Which of these steps are valid? Checking proposed lower bounds for the ²S energy of Sc¹²⁺

In Sc¹²⁺, N = 9 electrons move around a fixed nucleus of charge Z = 21. In atomic units their nonrelativistic Hamiltonian is H = Σ h_i + Σ 1/r_ij, with h = −½∇² − Z/r and the second sum over the 36 pairs. We bound E, the lowest energy with total spin S = 1/2, orbital angular momentum L = 0 and even parity, in the continuum and not just in a basis set. H conserves those and the z components of S and L, so we fix them all. States and levels of H always mean those of this sector. Working is shown rounded, but the final bounds have been verified in interval arithmetic from the exact integrals. Bounds on E are rounded outwards, and other bounds may be too. Some working uses unrounded values, so its last digits may not match, and a number printed as zero may only be small.

Shells and pairs
The levels of h are −Z²/2n², which is −220.5 for the K shell (1s) and −55.125 for the L shell (2s and 2p). Call everything orthogonal to them external, or X. There h ≥ −Z²/18 = −24.5. The lowest occupation of the shells is K²L⁷, with a one-electron energy of −(15/8)Z² = −826.875. Its only ²S term comes from the configuration 1s² 2s 2p⁶. Call it Φ. Here are the hydrogenic pair states, with the mean number of pairs that Φ has in each.
pair | number | ⟨r₁₂⟩ | ⟨1/r₁₂⟩
1s² ¹S | 1 | 0.1042 | 13.12
1s2s ¹S | 1/2 | 0.2938 | 4.868
1s2s ³S | 3/2 | 0.2982 | 3.947
1s2p ¹P° | 3 | 0.2433 | 5.457
1s2p ³P° | 9 | 0.2563 | 4.740
2s² ¹S | 0 | 0.4031 | 3.158
2s2p ¹P° | 3/2 | 0.3203 | 4.020
2s2p ³P° | 9/2 | 0.4241 | 2.789
2p² ¹S | 1 | 0.3253 | 4.553
2p² ³P | 9 | 0.3438 | 3.445
2p² ¹D | 5 | 0.3364 | 3.888
The pairs 2s² ¹S and 2p² ¹S have the same symmetry. The element between them is 0.08989 for r₁₂.

The upper bound
Summed over the pairs, the repulsion is 13.12 + (1/2)·4.868 + (3/2)·3.947 + 3·5.457 + 9·4.740 + (3/2)·4.020 + (9/2)·2.789 + 4.553 + 9·3.445 + 5·3.888 = 154.1, so the hydrogenic state has the energy −672.8. With Z − q in place of Z in its orbitals, it has −(15/8)(Z² − q²) + 7.338(Z − q). That is least at q = 1.96, and gives E ≤ −679.9. Hydrogenic orbitals with the separate charges 20.6 for 1s, 18.9 for 2s and 17.2 for 2p, made orthogonal in order of n, give E ≤ −684.2.

A valid lower bound to start from
Bazley's inequality says that 1/r₁₂ ≥ Π(Π r₁₂ Π)⁻¹Π for any projector Π on pair states. For each pair we may choose Π according to where the other electrons are, since that commutes with everything that acts on the pair. Take Π to project on the KK, KL or LL pair states, whichever makes the number of K electrons 2. The resulting Hamiltonian conserves the occupation of the shells. With two K electrons, each pair within the K and L shells keeps a repulsion of 1/⟨r₁₂⟩. The exception is 2s² ¹S with 2p² ¹S, whose 2 × 2 matrix has to be inverted. That gives them 2.644 and 3.276, with −0.7305 between them. All other pairs keep nothing.

Φ keeps a repulsion of 9.600 + (1/2)·3.403 + (3/2)·3.354 + 3·4.111 + 9·3.902 + (3/2)·3.122 + (9/2)·2.358 + 3.276 + 9·2.909 + 5·2.973 = 123.4, which gives an energy of −703.5. Each other occupation that occurs in the sector has a floor under its energy.
occupation | one-electron energy ≥ | lowest term | repulsion kept | floor
K²L⁶X | −796.2 | 1s² 2s² 2p⁴ ³P | 95.4 | −700.8
K²L⁵X² | −765.6 | 1s² 2s² 2p³ ⁴S° | 73.5 | −692.2
Of the remaining occupations that symmetry doesn't rule out, K²L⁴X³ has the lowest floor, −680.4.
So −703.5 ≤ E ≤ −684.2. Here, as exercises, are some proposals for other steps that a proof might take. We set them knowing the answers, and any of them may be wrong on purpose. An operator inequality has to hold in every state, so one test function can refute it, but only an argument can confirm it.

Proposal 1
Give both ψ = 1s2p ³P° and the excited pair ψ′ = 1s3p ³P° some repulsion, with 1/r₁₂ ≥ 3.48|ψ⟩⟨ψ| + 1.2|ψ′⟩⟨ψ′|.
Check: The mean distances are 0.2563 and 0.6018, whose inverses are 3.90 and 1.66, so each term would be valid alone. But the two states have the same symmetry, and r₁₂ has an element of size 0.0786 between them. The sum is valid exactly if the 2 × 2 matrix of r₁₂ is at most diag(1/3.48, 1/1.2). The diagonal margins are 0.0311 and 0.232, and their geometric mean, 0.0849, has to be at least that element. So the step is valid. The second coefficient could go up to 1.24.

Proposal 2
For ψ = 1s2s ¹S, raise Bazley's inequality to the power 2, which gives 1/r₁₂² ≥ |ψ⟩⟨ψ|/⟨r₁₂⟩².
Check: Powers above 1 needn't preserve an inequality between operators that don't commute. Test it on f = r₁₂²ψ. The left side is ⟨r₁₂²⟩ = 0.102, and the right side is 0.102²/0.294² = 0.121. So the step is false. The largest valid coefficient is 1/⟨r₁₂²⟩ = 9.80.

Proposal 3
Raise the floor under external p electrons. Count the p orbitals χ with radial part r² exp(−8.4r) along with the K and L shells. Then every p orbital orthogonal to all of these has ⟨h⟩ ≥ −13.8.
Check: Made orthogonal to 2p, χ has the weight 0.880 in 3p, at −24.5, and 0.053 in 4p, at −13.8. The combination of those two that is orthogonal to χ has ⟨h⟩ = −(0.053·24.5 + 0.880·13.8)/0.933 = −14.4. So the step is false. In the other direction, an orbital orthogonal to χ has a weight of at most 1 − 0.880 in 3p, and the rest is at −13.8 or above. So ⟨h⟩ ≥ −15.1 is valid.

Proposal 4
For the pair state ψ = 2s2p ³P°, use 1/r₁₂ ≥ w|ψ⟩⟨ψ| with w = ⟨1/r₁₂⟩³/⟨1/r₁₂²⟩.
Check: Here w = 2.789³/9.975 = 2.18. The sharpest test is the function f = r₁₂ψ, for which the left side is ⟨f|1/r₁₂|f⟩ = ⟨r₁₂⟩ = 0.424 and the right side is w⟨r₁₂⟩² = 0.391. So the step is valid, and follows from Bazley's inequality, which keeps 1/0.4241 = 2.36.

Proposal 5
Keep part of the repulsion in all the other pair states too. With ψ = 2p² ¹D, V = 1/r₁₂ and Q = 1 − |ψ⟩⟨ψ|, use V ≥ 1.51|ψ⟩⟨ψ| + 0.5QVQ.
Check: Bazley's loss Δ = 3.888 − 1/0.3364 = 0.915 is a Schur complement: it is what the coupling QVψ costs when all of QVQ is there to resist it. With only 0.5 of QVQ left, the cost is Δ/0.5 = 1.83, and it is reached by f = [1 + c(r₁₂ − ⟨r₁₂⟩)]ψ with c = 1/(0.5⟨r₁₂⟩) = 5.95. So ψ can keep up to 2.057, and the step is valid.

Proposal 6
Carry our bound over to the same term of Mn¹⁶⁺ by scaling, which gives −703.5·(25/21)² = −997.1.
Check: With lengths in units of 1/Z, H/Z² is a fixed one-electron operator plus 1/Z times the repulsion. So E/Z² can only fall as Z rises, and a lower bound on it carries over to smaller charges only. A trial state for Mn¹⁶⁺, with the charges 24.6 for 1s, 22.9 for 2s and 21.3 for 2p, made orthogonal in order of n, has the energy −999.9. So the step is false.

Proposal 7
Let each K electron screen the others like a point charge of 1. That is, for a pair with exactly one electron in the 1s orbital, take the mean of 1/r₁₂ to be at least the other electron's mean of 1/r.
Check: An L electron has ⟨1/r⟩ = Z/4. So the KL pairs of Φ would need a repulsion of at least 73.5, and have (1/2)·4.868 + (3/2)·3.947 + 3·5.457 + 9·4.740 = 67.4. So the step is false, even in Φ. No positive charge would do, since an electron close to the nucleus has any large 1/r, while the potential of the 1s cloud never exceeds 21.

Proposal 8
Use Onsager's inequality, Σ 1/r_ij ≥ Σ (w∗σ)(r_i) − ½∫σ(w∗σ) − Nw(0)/2 for any charge σ, with w(r) = (1 − exp(−r/0.12))/r.
Check: This w is at most 1/r. The argument also needs the w-energy of the electrons minus σ to be nonnegative, so the Fourier transform of w must be nonnegative. Its transform is 4π/k² − 4π/(k² + 1/0.12²). So the step is valid. Its last term costs 9·8.33/2 = 37.5, where the whole repulsion of Φ is 154.